Testing eleven moments of two boson modes

The a are boson annihilation operators. Does any state have these means?
  (a) ⟨a₁⁴⟩ = 0.1, ⟨a₁a₂²⟩ = 0.5, ⟨a₁²a₂⟩ = −0.1, ⟨a₁³a₂⟩ = −0.1, ⟨a₁†a₁⟩ = 1.2, ⟨a₂†a₁⟩ = 0.85, ⟨a₂†a₂⟩ = 0.3, ⟨a₂†a₁²⟩ = −0.4, ⟨a₁†²a₁²⟩ = 0.7, ⟨a₁†a₂†a₁²⟩ = 0.2, ⟨a₁†a₂†a₁a₂⟩ = 0.15
  (b) ⟨a₁⁴⟩ = 0.3, ⟨a₁a₂²⟩ = 0.8, ⟨a₁²a₂⟩ = −0.5, ⟨a₁³a₂⟩ = −0.2, ⟨a₁†a₁⟩ = 1, ⟨a₂†a₁⟩ = 0.2, ⟨a₂†a₂⟩ = 0.5, ⟨a₂†a₁²⟩ = 0.2, ⟨a₁†²a₁²⟩ = 0.4, ⟨a₁†a₂†a₁²⟩ = 0.8, ⟨a₁†a₂†a₁a₂⟩ = 0.2
  (c) ⟨a₁⁴⟩ = −0.8, ⟨a₁a₂²⟩ = −0.9, ⟨a₁²a₂⟩ = 0.4, ⟨a₁³a₂⟩ = 0.3, ⟨a₁†a₁⟩ = 0.3, ⟨a₂†a₁⟩ = −0.3, ⟨a₂†a₂⟩ = 0.5, ⟨a₂†a₁²⟩ = 0.1, ⟨a₁†²a₁²⟩ = 0.4, ⟨a₁†a₂†a₁²⟩ = 0.1, ⟨a₁†a₂†a₁a₂⟩ = 0.9
  (d) ⟨a₁⁴⟩ = −0.3, ⟨a₁a₂²⟩ = 0.3, ⟨a₁²a₂⟩ = −0.6, ⟨a₁³a₂⟩ = 0.5, ⟨a₁†a₁⟩ = 0.22, ⟨a₂†a₁⟩ = 0.36, ⟨a₂†a₂⟩ = 1.62, ⟨a₂†a₁²⟩ = −0.1, ⟨a₁†²a₁²⟩ = 0.1, ⟨a₁†a₂†a₁²⟩ = −0.3, ⟨a₁†a₂†a₁a₂⟩ = 0.22

(a) For A = x₁·a₂ + x₂·a₁†² + x₃·a₁†a₂† + x₄·a₁² with real x, every state has ⟨A†A⟩ = xᵀMx ≥ 0. Here Mᵢⱼ is the real part of ⟨Oᵢ†Oⱼ⟩, for the operators O in A. The given means are real, so the adjoint of each operator has the same mean:
  M₁₁ = ⟨a₂†a₂⟩; M₁₂ = ⟨a₁²a₂⟩; M₁₃ = ⟨a₁a₂²⟩; M₁₄ = ⟨a₂†a₁²⟩
  M₂₂ = 2 + 4⟨a₁†a₁⟩ + ⟨a₁†²a₁²⟩; M₂₃ = 2⟨a₂†a₁⟩ + ⟨a₁†a₂†a₁²⟩; M₂₄ = ⟨a₁⁴⟩
  M₃₃ = 1 + ⟨a₁†a₁⟩ + ⟨a₂†a₂⟩ + ⟨a₁†a₂†a₁a₂⟩; M₃₄ = ⟨a₁³a₂⟩
  M₄₄ = ⟨a₁†²a₁²⟩
With the given numbers, M = [[0.3, −0.1, 0.5, −0.4], [−0.1, 7.5, 1.9, 0.1], [0.5, 1.9, 2.65, −0.1], [−0.4, 0.1, −0.1, 0.7]]. No principal 2 × 2 minor is negative. Completing squares,
  20xᵀMx = (2/3)(3x₁ − x₂ + 5x₃ − 4x₄)² + (2/15)(−x₂ + 17x₃ + 5x₄)² + (2/1865)(373x₂ + 109x₃)² − (5573/373)x₃².

The squared forms are independent, so a negative coefficient makes xᵀMx negative for some x, and no state has these means. For example, A = 6a₂ + 3a₁² − a₁†a₂† demands 1 + ⟨a₁†a₁⟩ + 37⟨a₂†a₂⟩ − 12⟨a₁a₂²⟩ + 36⟨a₂†a₁²⟩ − 6⟨a₁³a₂⟩ + ⟨a₁†a₂†a₁a₂⟩ + 9⟨a₁†²a₁²⟩ ≥ 0, but 1 + 1.2 + 37·0.3 − 12·0.5 + 36·(−0.4) − 6·(−0.1) + 0.15 + 9·0.7 = −0.05.

(b) With the given numbers, M = [[0.5, −0.5, 0.8, 0.2], [−0.5, 6.4, 1.2, 0.3], [0.8, 1.2, 2.7, −0.2], [0.2, 0.3, −0.2, 0.4]]. Completing squares,
  10xᵀMx = (1/4)(2x₁ + 3x₂ − 2x₃ + 4x₄)² + (1/16)(8x₁ − 13x₂ + 18x₃)² + (1/368)(225x₂ + 46x₃)² − (7947/92)x₂².

No state has these means: A = 4a₂ − 3a₁² − 2a₁†a₂† + a₁†² demands 6 − 8⟨a₂†a₁⟩ + 8⟨a₁†a₁⟩ + 20⟨a₂†a₂⟩ − 16⟨a₁a₂²⟩ + 8⟨a₁²a₂⟩ − 24⟨a₂†a₁²⟩ + 12⟨a₁³a₂⟩ − 6⟨a₁⁴⟩ + 4⟨a₁†a₂†a₁a₂⟩ − 4⟨a₁†a₂†a₁²⟩ + 10⟨a₁†²a₁²⟩ ≥ 0, but 6 − 8·0.2 + 8 + 20·0.5 − 16·0.8 + 8·(−0.5) − 24·0.2 + 12·(−0.2) − 6·0.3 + 4·0.2 − 4·0.8 + 10·0.4 = −1.8.

(c) With the given numbers, M = [[0.5, 0.4, −0.9, 0.1], [0.4, 3.6, −0.5, −0.8], [−0.9, −0.5, 2.7, 0.3], [0.1, −0.8, 0.3, 0.4]]. Completing squares,
  10xᵀMx = (1/4)(x₁ − 8x₂ + 3x₃ + 4x₄)² + (1/76)(19x₁ + 24x₂ − 39x₃)² + (1/1710)(253x₂ + 90x₃)² − (2251/90)x₂².

No state has these means: A = 3a₂ − 3a₁² + a₁†a₂† − a₁†² demands 3 − 4⟨a₂†a₁⟩ + 5⟨a₁†a₁⟩ + 10⟨a₂†a₂⟩ + 6⟨a₁a₂²⟩ − 6⟨a₁²a₂⟩ − 18⟨a₂†a₁²⟩ − 6⟨a₁³a₂⟩ + 6⟨a₁⁴⟩ + ⟨a₁†a₂†a₁a₂⟩ − 2⟨a₁†a₂†a₁²⟩ + 10⟨a₁†²a₁²⟩ ≥ 0, but 3 − 4·(−0.3) + 5·0.3 + 10·0.5 + 6·(−0.9) − 6·0.4 − 18·0.1 − 6·0.3 + 6·(−0.8) + 0.9 − 2·0.1 + 10·0.4 = −0.8.

(d) With the given numbers, M = [[1.62, −0.6, 0.3, −0.1], [−0.6, 2.98, 0.42, −0.3], [0.3, 0.42, 3.06, 0.5], [−0.1, −0.3, 0.5, 0.1]]. Completing squares,
  50xᵀMx = 5(−x₁ − 3x₂ + 5x₃ + x₄)² + (4/7)(10x₁ + 24x₂ + 7x₃)² + (3/308)(44x₁ − 425x₂)² − (87317/44)x₂².

No state has these means: A = a₂ + 4a₁² − a₁†a₂† + a₁†² demands 3 − 4⟨a₂†a₁⟩ + 5⟨a₁†a₁⟩ + 2⟨a₂†a₂⟩ − 2⟨a₁a₂²⟩ + 2⟨a₁²a₂⟩ + 8⟨a₂†a₁²⟩ − 8⟨a₁³a₂⟩ + 8⟨a₁⁴⟩ + ⟨a₁†a₂†a₁a₂⟩ − 2⟨a₁†a₂†a₁²⟩ + 17⟨a₁†²a₁²⟩ ≥ 0, but 3 − 4·0.36 + 5·0.22 + 2·1.62 − 2·0.3 + 2·(−0.6) + 8·(−0.1) − 8·0.5 + 8·(−0.3) + 0.22 − 2·(−0.3) + 17·0.1 = −0.58.